Ground-state bootstrap of a soft mode with three components

On the whole of ℝ³, with ħ = 1, H = ½(p_x² + p_y² + p_z²) + V and
  V = −2(x² + y² + z²) − (x² + y² + z²)² − 0.5(x²y² + x²z² + y²z²) + 0.5(x² + y² + z²)³ + 3xyz.
Bound the ground energy E₀ on both sides.

Bounds, including derived ones, are rounded outwards (lower ones down, upper ones up). Widths, growth factors and percentages come from the printed numbers, and keep two significant digits.

Expanded, V = 0.5x⁶ + 1.5x⁴y² + 1.5x⁴z² + 1.5x²y⁴ + 3x²y²z² + 1.5x²z⁴ + 0.5y⁶ + 1.5y⁴z² + 1.5y²z⁴ + 0.5z⁶ − x⁴ − 2.5x²y² − 2.5x²z² − y⁴ − 2.5y²z² − z⁴ + 3xyz − 2x² − 2y² − 2z². The ground state is invariant under (y, z) → (−y, −z), (x, z) → (−x, −z), (y, z) → (z, y) and (x, y) → (y, x). The partial derivatives of V are
  V_x = 3x⁵ + 6x³y² + 6x³z² + 3xy⁴ + 6xy²z² + 3xz⁴ − 4x³ − 5xy² − 5xz² + 3yz − 4x
  V_y = 3x⁴y + 6x²y³ + 6x²yz² + 3y⁵ + 6y³z² + 3yz⁴ − 5x²y − 4y³ − 5yz² + 3xz − 4y
  V_z = 3x⁴z + 6x²y²z + 6x²z³ + 3y⁴z + 6y²z³ + 3z⁵ − 5x²z − 5y²z − 4z³ + 3xy − 4z
Stationarity, ⟨[H, O]⟩ = 0, gives
  O = xp_x: ⟨p_x²⟩ = 3⟨x⁶⟩ + 6⟨x⁴y²⟩ + 6⟨x⁴z²⟩ + 3⟨x²y⁴⟩ + 6⟨x²y²z²⟩ + 3⟨x²z⁴⟩ − 4⟨x⁴⟩ − 5⟨x²y²⟩ − 5⟨x²z²⟩ + 3⟨xyz⟩ − 4⟨x²⟩
So E₀ = ⟨ε⟩, with ε = 2x⁶ + 6x⁴y² + 6x⁴z² + 6x²y⁴ + 12x²y²z² + 6x²z⁴ + 2y⁶ + 6y⁴z² + 6y²z⁴ + 2z⁶ − 3x⁴ − 7.5x²y² − 7.5x²z² − 3y⁴ − 7.5y²z² − 3z⁴ + 7.5xyz − 4x² − 4y² − 4z².

Every state has ⟨O†O⟩ ≥ 0, and the ground state also has ⟨O†[H, O]⟩ ≥ 0, as O cannot lower its energy. For O = ∂_x + W, with a polynomial W, these are ⟨P⟩ ≥ 0 and ⟨N⟩ ≥ 0, where
  P = xV_x + W² − W_x, N = ½V_xx − 2WV_x + 0.5|∇W|², and likewise in the other variables.

From below:
  O = ∂_x − 0.8x + 0.6yz + 0.9x³ + 0.7xy² + 0.7xz²: P₁ = 3.81x⁶ + 7.26x⁴y² + 7.26x⁴z² + 3.49x²y⁴ + 6.98x²y²z² + 3.49x²z⁴ + 1.08x³yz + 0.84xy³z + 0.84xyz³ − 5.44x⁴ − 6.12x²y² − 6.12x²z² + 0.36y²z² + 2.04xyz − 6.06x² − 0.7y² − 0.7z² + 0.8
  O = ∂_y − 0.8y + 0.6xz + 0.7x²y + 0.9y³ + 0.7yz²: P₂ = 3.49x⁴y² + 7.26x²y⁴ + 6.98x²y²z² + 3.81y⁶ + 7.26y⁴z² + 3.49y²z⁴ + 0.84x³yz + 1.08xy³z + 0.84xyz³ − 6.12x²y² + 0.36x²z² − 5.44y⁴ − 6.12y²z² + 2.04xyz − 0.7x² − 6.06y² − 0.7z² + 0.8
  O = ∂_z − 0.8z + 0.6xy + 0.7x²z + 0.7y²z + 0.9z³: P₃ = 3.49x⁴z² + 6.98x²y²z² + 7.26x²z⁴ + 3.49y⁴z² + 7.26y²z⁴ + 3.81z⁶ + 0.84x³yz + 0.84xy³z + 1.08xyz³ + 0.36x²y² − 6.12x²z² − 6.12y²z² − 5.44z⁴ + 2.04xyz − 0.7x² − 0.7y² − 6.06z² + 0.8
  ε − 0.5P₁ − 0.5P₂ − 0.5P₃ = 0.095x⁶ + 0.625x⁴y² + 0.625x⁴z² + 0.625x²y⁴ + 1.53x²y²z² + 0.625x²z⁴ + 0.095y⁶ + 0.625y⁴z² + 0.625y²z⁴ + 0.095z⁶ − 1.38x³yz − 1.38xy³z − 1.38xyz³ − 0.28x⁴ − 1.56x²y² − 1.56x²z² − 0.28y⁴ − 1.56y²z² − 0.28z⁴ + 4.44xyz − 0.27x² − 0.27y² − 0.27z² − 1.2
This is −3.5 plus a sum of squares, whose exact Gram blocks have sizes 5, 5, 5 and 4.
Hence E₀ ≥ −3.5.

From above:
  O = ∂_x + 2.3x: N₄ = −13.8x⁶ − 27.6x⁴y² − 27.6x⁴z² − 13.8x²y⁴ − 27.6x²y²z² − 13.8x²z⁴ + 25.9x⁴ + 32x²y² + 32x²z² + 1.5y⁴ + 3y²z² + 1.5z⁴ − 13.8xyz + 12.4x² − 2.5y² − 2.5z² + 0.645
  O = ∂_y + 2.3y: N₅ = −13.8x⁴y² − 27.6x²y⁴ − 27.6x²y²z² − 13.8y⁶ − 27.6y⁴z² − 13.8y²z⁴ + 1.5x⁴ + 32x²y² + 3x²z² + 25.9y⁴ + 32y²z² + 1.5z⁴ − 13.8xyz − 2.5x² + 12.4y² − 2.5z² + 0.645
  O = ∂_z + 2.3z: N₆ = −13.8x⁴z² − 27.6x²y²z² − 27.6x²z⁴ − 13.8y⁴z² − 27.6y²z⁴ − 13.8z⁶ + 1.5x⁴ + 3x²y² + 32x²z² + 1.5y⁴ + 32y²z² + 25.9z⁴ − 13.8xyz − 2.5x² − 2.5y² + 12.4z² + 0.645
  −ε − 0.18N₄ − 0.18N₅ − 0.18N₆ = 0.484x⁶ + 1.452x⁴y² + 1.452x⁴z² + 1.452x²y⁴ + 2.904x²y²z² + 1.452x²z⁴ + 0.484y⁶ + 1.452y⁴z² + 1.452y²z⁴ + 0.484z⁶ − 2.202x⁴ − 4.56x²y² − 4.56x²z² − 2.202y⁴ − 4.56y²z² − 2.202z⁴ − 0.048xyz + 2.668x² + 2.668y² + 2.668z² − 0.3483
This equals −0.4 + Σ vᵀGv, where the positive pivots of G's Gaussian elimination show that it is a sum of squares:
  v = (xyz, 1), G = [0.114, −0.024; −0.024, 0.0517], pivots ≈ 0.11, 0.047
  v = (xz², xy², x³, x), G = [0.546, 0.465, 0.4525, −1.14; 0.465, 0.546, 0.4525, −1.14; 0.4525, 0.4525, 0.484, −1.101; −1.14, −1.14, −1.101, 2.668], pivots ≈ 0.55, 0.15, 0.079, 0.015
  v = (yz², y³, x²y, y), G = [0.546, 0.4525, 0.465, −1.14; 0.4525, 0.484, 0.453, −1.101; 0.465, 0.453, 0.547, −1.14; −1.14, −1.101, −1.14, 2.668], pivots ≈ 0.55, 0.11, 0.11, 0.016
  v = (z³, y²z, x²z, z), G = [0.484, 0.453, 0.453, −1.101; 0.453, 0.547, 0.465, −1.14; 0.453, 0.465, 0.547, −1.14; −1.101, −1.14, −1.14, 2.668], pivots ≈ 0.48, 0.12, 0.11, 0.017
Hence E₀ ≤ 0.4.

Give weight 1 to x, y and z and weight 3 to each momentum. Both conditions, for all O up to a total weight, and stationarity, for products of two such O, form a semidefinite program in the moments. Its least and greatest ⟨H⟩ bound E₀, and its duals are checked exactly. The width between the bounds is relative to the zero-point energy, E₀ − min V ≈ 4.73.

constraints | free moments | lower | upper | width | seconds
⟨V⟩ with position moments only | 8 | −6.7645 | none | — | 0.02
weight 3, without ⟨O†[H, O]⟩ ≥ 0 | 8 | −3.25 | none | — | 0.05
weight 3 (23 operators) | 11 | −3.25 | 0.24 | 0.74 | 0.07
weight 4 (47 operators) | 22 | −2.24 | −1.10 | 0.24 | 0.1
weight 5 (86 operators) | 38 | −2.085 | −1.61 | 0.10 | 0.4
weight 6 (150 operators) | 59 | −2.0351 | −1.79 | 0.052 | 0.8
weight 7 (249 operators) | 92 | −2.033211 | −2.03219 | 2.2×10⁻⁴ | 3
weight 8 (393 operators) | 137 | −2.0331799 | −2.03317117 | 1.8×10⁻⁶ | 28

Trial states give E₀ ≤ −1.46 (Hartree product) and E₀ ≤ −2.033169 (34 oscillator states a variable). The bootstrap's upper bound passes the first at weight 5.

With constraints left out at weight 7, each bound's distance from the opposite end of the best interval, [−2.0331799, −2.03317117], grows by the factor in brackets:

restriction | lower | upper
momenta appear in no product | −2.084 (×1300) | −0.73 (×1300)
no O above weight 3 mixes variables | −2.74 (×18000) | 0.04 (×2100)
⟨O†O⟩ only without momenta | −2.0351 (×48) | −1.88 (×150)
⟨O†[H, O]⟩ ≥ 0 only to weight 6, stationarity kept | −2.033271 (×2.5) | −2.014 (×19)
⟨O†O⟩ only to weight 6 | −2.03353 (×9.0) | −2.002 (×31)

The same constraints bound other means. The further columns are uncertified.

mean of | certified at weight 7 | a loose optimum at weight 3, without ⟨O†[H, O]⟩ ≥ 0 | Hartree product state
x² | [0.58757, 0.58783] | 0.7351 | 0.48
x²y² | [0.28066, 0.28084] | 0.52 | 0.23
x⁴ | [0.70674, 0.70703] | 0.6736 | 0.49
p_x² | [0.9698, 0.9711] | 1.20 | 0.77

The loose optimum has ⟨x⁴⟩/⟨x²⟩² = 1.25, while the true ratio is in [2.045, 2.048]. O = x − 0.25yz − 0.14x³ − 0.11xy² − 0.11xz² has zero mean, ⟨O[H, O]⟩ ≤ 0.2588 and ⟨O²⟩ ≥ 0.3833, so E₁ − E₀ ≤ 0.676 (diagonalization gives 0.621). A Gaussian with variances 0.16, 0.16 and 0.16, centred at (0.63, −0.63, 0.63), gives E₀ ≤ −0.87, above the best upper bound by 25% of the zero-point energy.